Four electrons on a sphere around a monopole

Four electrons move on a continuous sphere of radius R = 1 bohr, pierced evenly by four flux quanta (all Landau levels, no Zeeman term). In units of R and ħ²/mR², and with kinetic momenta π, H = Σ½πᵢ² + ΣV over six pairs, with V = 1/r along the chord r. E is the lowest level with S = 0, L = 6.

Bounds are rounded outwards (lower ones down, upper ones up). Gaps come from the printed numbers.

Shells l = 2, 3, 4, 5, … have energies 1, 4, 8, 13, … This symmetry first occurs in the configuration (2)⁴, and has 1, 3, 9, 5, 7, 19, 9, … multiplets at kinetic energies 4, 7, 10, 11, 13, 14, 16, … So r ≤ 2 gives E ≥ 4 + 6 × 0.5 = 7.

In Legendre polynomials 1/r = ΣPₖ and r = 4/3 − (4/5)P₁ − (4/21)P₂ − (4/45)P₃ − (4/77)P₄ − … By exchange symmetry and angular momentum J, that state and the first of some other symmetries have these numbers of pairs.
pair | J | ⟨1/r⟩ = ⟨P₀⟩ + ⟨P₁⟩ + … | ⟨r⟩ | S = 0, L = 6 | S = 1, L = 5 | S = 1, L = 4 | S = 0, L = 3
(2)², antisymmetric | 1 | 1 − 5/9 + 1/7 + 0 − 1/189 = 110/189 | 520/297 | 0 | 3/5 | 11/10 | 3/2
(2)², antisymmetric | 3 | 1 + 0 − 8/49 − 5/196 − 1/1764 = 715/882 | 2210/1617 | 3 | 17/5 | 29/10 | 3/2
(2)², symmetric | 2 | 1 − 1/3 − 3/49 + 2/49 + 1/441 = 286/441 | 2600/1617 | 3/7 | 2/7 | 9/14 | 3/2
(2)², symmetric | 4 | 1 + 4/9 + 4/49 + 1/196 + 1/15876 ≈ 1.5312 | 0.96177 | 18/7 | 12/7 | 19/14 | 3/2
For S = 0, L = 6, first order is 4 + 1 × (2.4320 + 0.2779 + 3.9374), so E ≤ 10.648. Bazley's V ≥ Π(ΠV⁻¹Π)⁻¹Π, with Π projecting on this configuration, puts 1/⟨r⟩ for ⟨1/r⟩, giving 4 + 1 × (2.1950 + 0.2665 + 2.6736) ≈ 9.135, but the untouched levels start at 7, so only that much is proved.

Projecting V + c on all products under a kinetic cut leaves the others above cut − 6c. For example 1/(V + 3.1) ≈ 0.252 − 0.0439P₁ − 0.0309P₂ − 0.0231P₃ − … Against Rayleigh–Ritz there, relative to the Coulomb shift 6.04:
cut | multiplets | c | lower | upper | gap | time
10 | 4 | 0 | 9.452 | 10.232 | 13% | 20 ms
13 | 18 | 0.4 | 9.691 | 10.126 | 7.2% | 70 ms
16 | 44 | 0.9 | 9.784 | 10.080 | 4.9% | 0.15 s
19 | 91 | 1.4 | 9.828 | 10.063 | 3.9% | 0.27 s
23 | 187 | 2.1 | 9.856 | 10.055 | 3.3% | 0.42 s
29 | 403 | 3.1 | 9.894 | 10.040 | 2.4% | 2.2 s
At the last cut c = 0 would give 9.827. Altogether 9.894 ≤ E ≤ 10.040. In the trial state's main configurations, the projected (and trial) state has weight 0.898 (0.876) in (2)⁴, 0.088 (0.103) in (2)³(3), 0.007 (0.011) in (2)²(3)², 0.002 (0.004) in (2)³(4) and 0.002 (0.004) in (2)²(3)(4), and its pairs average P₁ ≈ 0.042 (0.034), P₂ ≈ −0.078 (−0.083) and P₃ ≈ −0.014 (−0.019).

The same method encloses those other symmetries' lowest levels.
symmetry | first in | first order | lowest level | against E
S = 1, L = 5 | (2)⁴ | 4 + 1 × (0.3492 + 2.7562 + 0.1853 + 2.6249) ≈ 9.916 | [9.37, 9.51] | 0.384 to 0.670 below
S = 1, L = 4 | (2)⁴ | 4 + 1 × (0.6402 + 2.3509 + 0.4169 + 2.0781) ≈ 9.486 | [9.06, 9.18] | 0.714 to 0.980 below
S = 0, L = 3 | (2)⁴ | 4 + 1 × (0.8730 + 1.2160 + 0.9728 + 2.2968) ≈ 9.359 | [8.93, 9.05] | 0.844 to 1.110 below